A one-dimensional cluster A₂B₂ with contact forces

The real line holds two bosons A of mass 2 and two bosons B of mass 1. H = Σpᵢ²/2mᵢ + Σgᵢⱼδ(xᵢ − xⱼ) over six pairs (ħ = 1), where g(AA) = −1, g(AB) = −1 and g(BB) = −3. Is A₂B₂ stable, and where is the bottom E of its spectrum?

Decimal bounds, including those on the margin of stability, are rounded outwards (lower ones down, upper ones up). Percentages come from the printed bounds.

A pair of reduced mass μ has the cusp exp(−κ|x|), with κ = −μg: κ(AA) = 1 × 1 = 1, κ(AB) = 1 × 2/3 = 2/3 and κ(BB) = 3 × 1/2 = 3/2. So A₂ is bound at −½ × 1 × 1 = −1/2, AB is bound at −½ × 2/3 × 1 = −1/3 and B₂ is bound at −½ × 3/2 × 3 = −9/4.

Hall–Post: the internal kinetic energy is the sum of the pairs' relative ones with weights (mᵢ + mⱼ)/6, and each weight divides that pair's energy. That gives E ≥ −(1/2)/(2/3) − 4 × (1/3)/(1/2) − (9/4)/(1/3) = −61/6 ≥ −10.1667.

Barta: E is at least the least Hψ/ψ of any positive ψ. The product ψ of the six cusps cancels every δ, and decays in each gap at the rate a = Σκ of the pairs spanning it. With vᵢ = −∂ᵢ ln ψ/mᵢ, the four orderings up to reflection have
ordering | a | v | Hψ/ψ = −Σ½mv² | probability
AABB | 7/3, 8/3, 17/6 | −7/6, −1/6, −1/6, 17/6 | −49/36 − 1/36 − 1/72 − 289/72 = −65/12 | 0.4159
ABAB | 7/3, 23/6, 17/6 | −7/6, −3/2, 1/2, 17/6 | −49/36 − 9/8 − 1/4 − 289/72 = −27/4 | 0.2893
ABBA | 7/3, 23/6, 7/3 | −7/6, −3/2, 3/2, 7/6 | −49/36 − 9/8 − 9/8 − 49/36 = −179/36 | 0.1757
BAAB | 17/6, 23/6, 17/6 | −17/6, −1/2, 1/2, 17/6 | −289/72 − 1/4 − 1/4 − 289/72 = −307/36 | 0.1191
The least value, in BAAB, proves E ≥ −307/36 ≥ −8.5278. The probabilities go as 1/Πa, halved for ABBA and BAAB with no separate mirror image, and averaging with their unrounded values gives E ≤ −6.0949.

The v need not be a gradient. Squaring ∂ᵢ + mᵢvᵢ proves E ≥ −max Σ½mv² whenever the separation speeds of two neighbours, before and after their exchange, add up to at least −2g: 2 for AA, 2 for AB and 6 for BB. The optimum rounds to this, with v reversed and negated in mirror images.
ordering | v | Σ½mv²
AABB | −1.26, −0.26, 0.01, 3.01 | 6.1853
ABAB | −1.3, −1.18, 0.55, 2.65 | 6.19995
ABBA | −1.4, −1.5, 1.5, 1.4 | 6.17
BAAB | −2.38, −0.5, 0.5, 2.38 | 6.1644
In AABB, for instance, AA has 2 × 1 = 2, AB has 0.27 + 1.73 = 2 with ABAB and BB has 2 × 3 = 6. Hence E ≥ −6.19995.

For an upper bound, let the rate in a gap depend freely on the two groups that it separates: a = 2.5 for A–AB₂, 2.8 for B–A₂B, 2.9 for A₂–B₂ and 3.9 for AB–AB.
ordering | probability | v | Σ½mv² | contacts Σga
AABB | 0.4013 | −1.25, −0.2, 0.1, 2.8 | 5.528 | −2.5 − 2.9 − 8.4 = −13.8
ABAB | 0.2984 | −1.25, −1.4, 0.55, 2.8 | 6.765 | −2.5 − 3.9 − 2.8 = −9.2
ABBA | 0.1671 | −1.25, −1.4, 1.4, 1.25 | 5.085 | −2.5 − 11.7 − 2.5 = −16.7
BAAB | 0.1332 | −2.8, −0.55, 0.55, 2.8 | 8.445 | −2.8 − 3.9 − 2.8 = −9.5
The unrounded entries give E ≤ −6.1276, and sums of 3, 8 and 24 such functions, with identical particles told apart and then symmetrized, give −6.1420, −6.1529 and −6.1547 (1.2 s).

Against E ≤ −6.1547, relative gaps are 65% for Hall–Post, 39% for Barta and 0.48% for the unrounded v, whose bound is −6.1841 (10 ms). Uncertified, the optimum's multipliers (and the trial state) give probability 0.381 (0.390) to AABB, 0.307 (0.301) to ABAB and 0.145 (0.158) to ABBA, the trial state's three likeliest orderings, while ⟨δ⟩ is 1.52 (1.54) for AA, 1.38 (1.37) for AB and 1.77 (1.76) for BB.

The same bound on the fragments gives thresholds of at least −3.5539 for A + AB₂, −11/4 for A₂ + B₂, at least −1.5496 for B + A₂B and −2/3 for AB + AB. So A₂B₂ is stable, by at least 2.6008, or about 42% of |E|.